Rydberg blockade on a 17-site patch of the kagome lattice, at detuning Δ = 1

17 atoms sit on a triangular grid of spacing 1 (dots are empty):
 .   .   .   1   .
   .   .   .   2   .
 3   4   5   6   7
   .   .   8   .   9
 .  10  11  12  13
   .  14   .  15   .
 .  16  17   .   .
A radius of 1.9 blockades 40 pairs. No such pair may be doubly excited. In units of half the Rabi frequency, H = −Σ σˣᵢ − Δk on the allowed configurations, where k counts excited atoms and Δ = 1. Bound the lowest energy E₀.

Bounds, including those on Hψ/ψ, ⟨k⟩ and the cliques' levels, are rounded outwards (lower ones down, upper ones up). Widths come from the printed bounds.

Keeping the blockade only inside the cliques {1}, {2,5,6}, {3}, {4,8,10}, {7,9,13}, {11,12,15}, {14,16,17} enlarges the space, which can only lower the energy. Each clique is then a superatom whose drive grows as √size, with lowest level −(1 + √(1 + 4×3))/2 > −2.303 and −(1 + √(1 + 4×1))/2 > −1.619, so E₀ ≥ −5×2.303 − 2×1.619 = −14.753.

Off-diagonal elements are ≤ 0, so E₀ ≥ min Hψ/ψ for any ψ > 0 (Barta). The N(k) configurations with k excitations leave at most F(k) atoms free to be excited. Take ψ = 0.86ᵏ. Then Hψ/ψ (last column) is lowest for an excited set that leaves the most free:
k | N | such a set | its free atoms | F | −k/0.86 − k − 0.86F ≥
0 | 1 | {} | {1…17} | 17 | −14.62
1 | 17 | {3} | {1,2,5…17} | 15 | −15.07
2 | 96 | {1,3} | {5,7…17} | 12 | −14.65
3 | 230 | {1,3,5} | {7,9,10,12…17} | 9 | −14.23
4 | 244 | {1,3,5,7} | {10,12,14,15,16,17} | 6 | −13.82
5 | 109 | {1,3,5,10,17} | {7,9,12,13} | 4 | −14.26
6 | 20 | {1,3,5,7,10,12} | {17} | 1 | −13.84
7 | 1 | {1,3,5,7,10,12,17} | {} | 0 | −15.14
So this ψ gives E₀ ≥ −15.14. From above, ψ = 0.95ᵏ weights the rows by N×0.9025ᵏ ≈ 1, 15.3, 78.2, 169, 162, 65.3, 10.8, 0.488. The unrounded weights give ⟨k⟩ ≥ 3.428, so E₀ ≤ −(1 + 2/0.95)⟨k⟩ ≤ −10.64.

Now let ψ be any function of k. Barta gives E₀ ≥ −14.12 if every ratio r(k) = ψ(k+1)/ψ(k) has F(k)r(k) ≤ 14.12 − k − k/r(k−1). Rounding each down:
  r(0) = 14.12/17 → 0.83
  r(1) = (14.12 − 1 − 1/0.83)/15 → 0.794
  r(2) = (14.12 − 2 − 2/0.794)/12 → 0.8
  r(3) = (14.12 − 3 − 3/0.8)/9 → 0.818
  r(4) = (14.12 − 4 − 4/0.818)/6 → 0.871
  r(5) = (14.12 − 5 − 5/0.871)/4 → 0.844
  r(6) = (14.12 − 6 − 6/0.844)/1 → 1.01
and finally 14.12 − 7 − 7/1.01 ≈ 0.19 ≥ 0. This is a tridiagonal eigenproblem with squared off-diagonals (k+1)F(k) = 17, 30, 36, 36, 30, 24, 7. Rayleigh's upper bound replaces F(k) by its mean (k+1)N(k+1)/N(k), giving 17, 2²×96/17 ≈ 22.6, 3²×230/96 ≈ 21.6, 4²×244/230 ≈ 17.0, 5²×109/244 ≈ 11.2, 6²×20/109 ≈ 6.61, 7²×1/20 ≈ 2.45.

Barta's and Rayleigh's bounds, each optimized separately, with parameters counted after symmetry and widths relative to the 4.6176 that driving provably gains below −7:
  ψ(k), from the two tridiagonal eigenvalues (7 parameters): [−14.1126, −10.7612], 73%
  a factor per excited atom (17 parameters, 0.1 s): [−13.7590, −11.5571], 48%
  × a function of k (23 parameters, 0.1 s): [−12.7825, −11.5661], 26%
  × a factor per free atom (38 parameters, 0.3 s): [−11.9215, −11.6064], 6.8%
  × pair factors at distance 2 in the blockade graph (92 parameters, 2 s): [−11.7183, −11.6141], 2.3%
  eigenvector (all 718 configurations): [−11.6177, −11.6176]

Elsewhere ψ(k) gives [−3.78, −3.35] at Δ = −4, [−10.46, −7.95] at Δ = 0, [−18.76, −15.53] at Δ = 2 and [−140.36, −140.12] at Δ = 20. For large Δ the ends approach −7Δ − 7/Δ and −7Δ − 2.45/Δ.